Building the Kantorovich potential of five electrons on 9 sites of a triangular lattice

A finite lattice model has five electrons, at most one per site. Along two unit vectors at 60°, the sites are A (0,0), B (1,0), C (2,0), D (3,0), E (0,1), F (1,1), G (2,1), H (3,1), J (2,2):

  A B C D
   E F G H
        J

The softened Coulomb pair energy 200/√(r² + 1) is rounded to w = 141, 100, 89, 71, 63, 55, 53 at squared distances r² = 1, 3, 4, 7, 9, 12, 13. The mean occupations are ρ = A 0.15, B 0.25, C 0.6, D 0.95, E 0.15, F 0.35, G 0.8, H 0.8, J 0.95. A plan is a mixture of configurations (lists of occupied sites) with these means, and V is the least mean repulsion of any plan. No quantum state with these occupations has less.

The pair energies are
    B   C   D   E   F   G   H   J
A 141  89  63 141 100  71  53  55
B     141  89 141 141 100  71  71
C         141 100 141 141 100  89
D              71 100 141 141 100
E                 141  89  63  71
F                     141  89 100
G                         141 141
H                             141

Given any potential u on the sites, call a configuration's repulsion minus its sum of u its net energy. If c is the lowest of the 126 net energies, averaging gives V ≥ c + Σ u_i ρ_i. Start from the potential of ρ less the one unit of charge nearest the site (its own first), rounded: u = A 256, B 359, C 468, D 476, E 307, F 438, G 535, H 479, J 439. The lowest is CDFHJ, with c = 1142 − 468 − 476 − 438 − 479 − 439 = −1158, so V ≥ −1158 + 2288.75 = 1130.75.

If every lowest configuration has at most k electrons in a set S, but ρ(S) > k, raising u on S by δ gains δ(ρ(S) − k), until a fuller configuration ties. Each step scans many sets for an S with a large gain. It lists the configurations that are lowest, then one that ties with them soonest and its present net energy.
1. S = DEG has ρ = 1.9 but gets 1 from CDFHJ. BDGHJ has 2 there, at 1136 − 359 − 476 − 535 − 479 − 439 = −1152, so δ = 6. Now u = (256, 359, 468, 482, 313, 438, 541, 479, 439), c = −1164, V ≥ 1136.15.
2. S = CDGHJ has ρ = 4.1 but gets 4 from BDGHJ, CDEHJ, CDFHJ, CEGHJ. CDGHJ has 5 there, at 1276 − 468 − 482 − 541 − 479 − 439 = −1133, so δ = 31. Now u = (256, 359, 499, 513, 313, 438, 572, 510, 470), c = −1288, V ≥ 1139.25.
3. S = FG has ρ = 1.15 but gets at most 1 from BDGHJ, CDEHJ, CDFHJ, CDGHJ, CEGHJ. DFGHJ has 2 there, at 1235 − 513 − 438 − 572 − 510 − 470 = −1268, so δ = 20. Now u = (256, 359, 499, 513, 313, 458, 592, 510, 470), c = −1308, V ≥ 1142.25.
4. S = ADE has ρ = 1.25 but gets 1 from BDGHJ, CDFHJ, CDGHJ, CEGHJ, DFGHJ. CDEGJ has 2 there, at 1084 − 499 − 513 − 313 − 592 − 470 = −1303, so δ = 5. Now u = (261, 359, 499, 518, 318, 458, 592, 510, 470), c = −1313, V ≥ 1143.5.
5. S = AD has ρ = 1.1 but gets at most 1 from BDGHJ, CDEGJ, CDFHJ, CDGHJ, CEGHJ, DFGHJ. ACDGJ has 2 there, at 1031 − 261 − 499 − 518 − 592 − 470 = −1309, so δ = 4. Now u = (265, 359, 499, 522, 318, 458, 592, 510, 470), c = −1317, V ≥ 1143.9.
6. S = AEH has ρ = 1.1 but gets 1 from ACDGJ, BDGHJ, CDEGJ, CDFHJ, CDGHJ, DFGHJ. ACGHJ has 2 there, at 1021 − 265 − 499 − 592 − 510 − 470 = −1315, so δ = 2. Now u = (267, 359, 499, 522, 320, 458, 592, 512, 470), c = −1319, V ≥ 1144.1.
7. S = ADEH has ρ = 2.05 but gets 2 from ACDGJ, ACGHJ, BDGHJ, CDEGJ, CDFHJ, CDGHJ, DFGHJ. CDEGH has 3 there, at 1128 − 499 − 522 − 320 − 592 − 512 = −1317, so δ = 2. Now u = (269, 359, 499, 524, 322, 458, 592, 514, 470), c = −1323, V ≥ 1144.2.

The lowest configurations can now be mixed into ρ, and such a plan attains the bound:
probability | configuration | repulsion | sum of u
0.25 | BDGHJ | 89 + 100 + 71 + 71 + 141 + 141 + 100 + 141 + 141 + 141 = 1136 | 2459
0.2 | CDFHJ | 141 + 141 + 100 + 89 + 100 + 141 + 100 + 89 + 100 + 141 = 1142 | 2465
0.15 | DFGHJ | 100 + 141 + 141 + 100 + 141 + 89 + 100 + 141 + 141 + 141 = 1235 | 2558
0.1 | ACDGJ | 89 + 63 + 71 + 55 + 141 + 141 + 89 + 141 + 100 + 141 = 1031 | 2354
0.1 | CDEGJ | 141 + 100 + 141 + 89 + 71 + 141 + 100 + 89 + 71 + 141 = 1084 | 2407
0.1 | CDGHJ | 141 + 141 + 100 + 89 + 141 + 141 + 100 + 141 + 141 + 141 = 1276 | 2599
0.05 | ACGHJ | 89 + 71 + 53 + 55 + 141 + 100 + 89 + 141 + 141 + 141 = 1021 | 2344
0.05 | CDEGH | 141 + 100 + 141 + 100 + 71 + 141 + 141 + 89 + 63 + 141 = 1128 | 2451
Hence V = 0.25·1136 + 0.2·1142 + 0.15·1235 + 0.1·1031 + 0.1·1084 + 0.1·1276 + 0.05·1021 + 0.05·1128 = 1144.2, which is 91.49 below the mean field, Σ_{i<j} w_ij ρ_i ρ_j ≈ 1235.69. Relative to that 91.49, the gap was 15% initially, 5.4% after step 2, 0.77% after step 4 and 0.11% after step 6.

A state with this density exceeds V by its mean net energy above c. The next configurations are ADGHJ (1 above), CEGHJ (2 above), ACDGH (6 above), ADFGH (6 above), CDEHJ (11 above) and CDFGH (12 above). So any state with this density, quantum or classical, whose repulsion is at most 1144.3 has at least 90% of its probability on the nine lowest ones.